Ising model on the checkerboard lattice, with J₁, J₂, J₄ and J₅

The infinite checkerboard lattice consists of the integer points (x, y) with x + y odd, with metric R² = x² + y². Only symmetries that also keep the grid of points with x and y both even count. Each site has a spin σ = ±1, and H = Σ J σᵢσⱼ, counting each pair once, with couplings labelled by symmetry class.

class | R² | example | pairs per site
1 | 2 | (1,0) to (0,1) | 2
2 | 4 | (−1,0) to (1,0) | 1
4 | 10 | (3,0) to (0,1) | 4
5 | 16 | (−3,0) to (1,0) | 1

Bound the ground-state energy per site, E₀, for (J₁, J₂, J₄, J₅) = (3, 1, −1, 1), (−3, 1, 1, 1), (−4, −1, 1, −1), (6, 6, −1, −4) and (1, 1, −1, −1).

With spatial averages C = ⟨σᵢσⱼ⟩, the energy per site is E = 2J₁C₁ + J₂C₂ + 4J₄C₄ + J₅C₅. An inequality that holds in every state of a small cluster can be averaged over all the cluster's symmetry images. That makes it a linear constraint on these moments in any configuration, periodic or not. Below, a, b, c, … are the values on a cluster's sites, in order, and brackets give the classes of their pairs. Each step adds a constraint that the last optimum violates, and minimizes E again. The steps were picked from a wider search, with the final certificate known.

For (3, 1, −1, 1), E = 6C₁ + C₂ − 4C₄ + C₅. Term by term, E ≥ −12 at the moments (C₁, C₂, C₄, C₅) = (−1, −1, 1, −1).
On the triangle a (0,−1), b (3,0), c (0,1) [ac in class 2; ab, bc in 4], ⟨(a−b+c)²⟩ = 3 + 2C₂ − 4C₄ ≥ 1, as the sum is odd, so L₁ = 1 + C₂ − 2C₄ ≥ 0. It was −2 at the last optimum; now linear programming gives E ≥ −10 at (−1, 1, 1, −1).
On the triangle a (1,0), b (3,0), c (0,1) [ac in 1; ab in 2; bc in 4], (a−b+c)² ≥ 1 gives L₂ = 1 + C₁ − C₂ − C₄ ≥ 0. It was −2; now E ≥ −26/3 at (−1, −1/3, 1/3, −1).
On (−1,0), (1,0), (0,1) [ac, bc in 1; ab in 2], (a+b+c)² ≥ 1 gives L₃ = 1 + 2C₁ + C₂ ≥ 0. It was −4/3; now E ≥ −6 at (−1/2, 0, 1/2, −1).
The certificate is E + 6 = L₁ + 2L₂ + 2L₃ + (1 + C₅), in which no term is negative. From above, a search of periodic cells suggests σ = −1 only where 3x + y ≡ 1, 3 mod 8 (8-site cell). Per cell 12 of 16, 4 of 8, 8 of 32 and 8 of 8 pairs are antiparallel, which matches the optimum, so E₀ = −6.
Relative to the ordering energy (a uniformly random configuration’s energy minus this one’s), 6, the gap went 100%, 67%, 44%, 0, and dropping one constraint reopens it to 22% (L₁), 67% (L₂) or 44% (L₃). For general couplings the multipliers are (J₂ − J₁ − 6J₄)/4 on L₁, (J₁ − J₂ − 2J₄)/2 on L₂, (3J₁ + J₂ + 2J₄)/4 on L₃ and J₅ on (1 + C₅). Varying J₅ alone, the proof holds for J₅ ≥ 0.

For (−3, 1, 1, 1), E = −6C₁ + C₂ + 4C₄ + C₅. With L₁ to L₃, E ≥ −12 at (1, −1, −1, −1).
On the sites of L₃, (a+b−c)² ≥ 1 gives L₄ = 1 − 2C₁ + C₂ ≥ 0. It was −2; now E ≥ −10 at (1, 1, −1, −1).
On the sites of L₂, (b+c−a)² ≥ 1 gives L₅ = 1 − C₁ − C₂ + C₄ ≥ 0. It was −2; now E ≥ −22/3 at (1/3, −1/3, −1, −1).
On the sites of L₁, (a+b+c)² ≥ 1 gives L₆ = 1 + C₂ + 2C₄ ≥ 0. It was −4/3; now E ≥ −6 at (1/2, 0, −1/2, −1).
The certificate is E + 6 = 2L₄ + 2L₅ + L₆ + (1 + C₅). Take σ = −1 only where x − y ≡ 1, 3 mod 8 (8-site cell). Per cell 4 of 16, 4 of 8, 24 of 32 and 8 of 8 pairs are antiparallel, which matches the optimum, so E₀ = −6.
Relative to the ordering energy, 6, the gap went 100%, 67%, 22%, 0, and dropping one constraint reopens it to 44% (L₄), 67% (L₅) or 22% (L₆). The simpler choice of σ = +1 everywhere has moments (1, 1, 1, 1), so the certificate's nonzero terms are L₆ = 4 and 1 + C₅ = 2, and it lies 4 + 2 = 6 above the lower bound.

For (−4, −1, 1, −1), E = −8C₁ − C₂ + 4C₄ − C₅. With L₁ to L₆, E ≥ −7 at (1/2, 0, −1/2, 1).
On (−3,0), (1,0), (0,1) [bc in 1; ac in 4; ab in 5], (a−b+c)² ≥ 1 gives L₇ = 1 − C₁ + C₄ − C₅ ≥ 0. It was −1; now E ≥ −6 at (1, 1, 1, 1).
The certificate is E + 6 = 2L₄ + 3L₅ + L₇. Take σ = +1 everywhere. Per cell 0 of 4, 0 of 2, 0 of 8 and 0 of 2 pairs are antiparallel, which matches the optimum, so E₀ = −6.
Relative to the ordering energy, 6, the gap went 17%, 0, and dropping one constraint reopens it to 44% (L₄), 100% (L₅) or 17% (L₇). For general couplings the multipliers are −J₁ − 2J₄ on L₄, −J₁ − J₂ − 2J₄ on L₅, J₁ + J₂ + 6J₄ on L₇ and −J₁ − J₂ − 6J₄ − J₅ on (1 − C₅). Varying J₄ alone, the proof holds for 5/6 ≤ J₄ ≤ 1.

For (6, 6, −1, −4), E = 12C₁ + 6C₂ − 4C₄ − 4C₅. With L₁ to L₇, E ≥ −12 at (−1/2, 0, 1/2, 1).
On the sites of L₇, (b+c−a)² ≥ 1 gives L₈ = 1 + C₁ − C₄ − C₅ ≥ 0. It was −1; now E ≥ −10 at (0, −1, 0, 1).
The certificate is E + 10 = L₁ + 5L₃ + 2L₈ + 2(1 − C₅). Take σ = −1 only where x − y ≡ 1 mod 4 (4-site √2×√2 cell). Per cell 4 of 8, 4 of 4, 8 of 16 and 0 of 4 pairs are antiparallel, which matches the optimum, so E₀ = −10.
Relative to the ordering energy, 10, the gap went 20%, 0, and dropping one constraint reopens it to 80% (L₃) or 20% (L₈). Dropping just L₁ costs nothing. As C₂ = −1 + (1/2)L₁ + (1/2)L₃ − L₈ + (1 − C₅), and C₂ ≥ −1 always, any configuration within ε of E₀ has −1 ≤ C₂ ≤ −1 + (1/2)ε.

For (1, 1, −1, −1), E = 2C₁ + C₂ − 4C₄ − C₅. With L₁ to L₈, E ≥ −3 at (−1/2, 0, 1/2, 0).
On a (0,−1), b (−3,0), c (−1,0), d (1,0), e (3,0), f (0,1), g (−3,2), k (−1,2), l (1,2), m (3,2), o (0,3), add these lines, whose means follow the arrows:
  4(ac + ad + ko + lo) → 16C₁
  2(af + cd + fo + kl) → 8C₂
  −2(ab + ae + bf + ef + fg + fm + go + mo) − 4(ak + al + co + do) → −32C₄
  −(bd + ce + gl + km) − 6ao → −10C₅
  2(bg + em) − 2(ck + dl) → 0, in a further class 2′, with R² = 4
  bk + cg + dm + el − 2(cl + dk) → 0, in a further class 3, with R² = 8
Over 2¹¹ states the least sum is −18, so L₉ = 9 + 8C₁ + 4C₂ − 16C₄ − 5C₅ ≥ 0. It was −3; now E ≥ −12/5 at (−1/2, 0, 1/2, −3/5).
On a (0,−3), b (−1,−2), c (1,−2), d (−2,−1), e (0,−1), f (2,−1), g (−3,0), k (−1,0), l (1,0), m (3,0), o (−2,1), p (0,1), r (2,1), s (−1,2), t (1,2), u (0,3), add:
  8(ek + el + kp + lp) + 2(ab + ac + dg + fm + go + mr + su + tu) → 48C₁
  8(ep + kl) + 2(bc + do + fr + st) − 3(ae + gk + lm + pu) → 12C₂
  −2(bf + bo + cd + cr + ds + ft + ot + rs) − 4(bp + cp + dl + es + et + fk + kr + lo) − 5(ak + al + eg + em + gp + ku + lu + mp) → −88C₄
  −5(ap + eu + gl + km) → −20C₅
  ad + af + bg + cm + gs + mt + ou + ru − (bl + ck + dp + eo + er + fp + kt + ls) → 0, in class 3
  2(ag + am + gu + mu) − 2(br + co + dt + fs) → 0, in a further class 6, with R² = 18
Over 2¹⁶ states the least sum is −48, so L₁₀ = 12 + 12C₁ + 3C₂ − 22C₄ − 5C₅ ≥ 0. It was −2; now E ≥ −34/15 at (−1/3, −1/3, 1/3, −1/15).
On a cluster of 17 sites, optimized weights (not listed), checked on all 2¹⁷ states, give L₁₁ = 45 + 42C₁ + 25C₂ − 80C₄ − 20C₅ ≥ 0. It was −8/3; now E ≥ −122/55 at (−1/11, −1/11, 5/11, 7/55).
The certificate is E + 122/55 = (1/11)L₁ + (4/55)L₉ + (3/55)L₁₀ + (1/55)L₁₁. Take σ = +1 only where 5x + 6y ≡ 0, 1, 3, 7, 8, 10, 14, 16, 17, 21, 23, 24 mod 30 (30-site cell). Per cell 36 of 60, 18 of 30, 40 of 120 and 12 of 30 pairs are antiparallel, and the moments are (−1/5, −1/5, 1/3, 1/5), so −122/55 ≤ E₀ ≤ −32/15. The gap, (1/11)·(2/15) + (4/55)·(4/15) + (3/55)·(2/3) + (1/55)·(14/15) = 14/165, comes from L₁ = 2/15, L₉ = 4/15, L₁₀ = 2/3 and L₁₁ = 14/15. The search did not close it.
Relative to the ordering energy, 32/15, the gap went 41%, 13%, 6.3%, 4.0%, and dropping one constraint widens it to 7.0% (L₁), 6.8% (L₉), 7.8% (L₁₀) or 6.3% (L₁₁). The simpler choice of σ = −1 only where 3x + y ≡ 1, 3 mod 8 (8-site cell) has moments (−1/2, 0, 1/2, −1), so the certificate's nonzero terms are L₉ = 2 and L₁₁ = 4, and it lies (4/55)·2 + (1/55)·4 = 12/55 above the lower bound.

The searches whose results were kept took 2 s.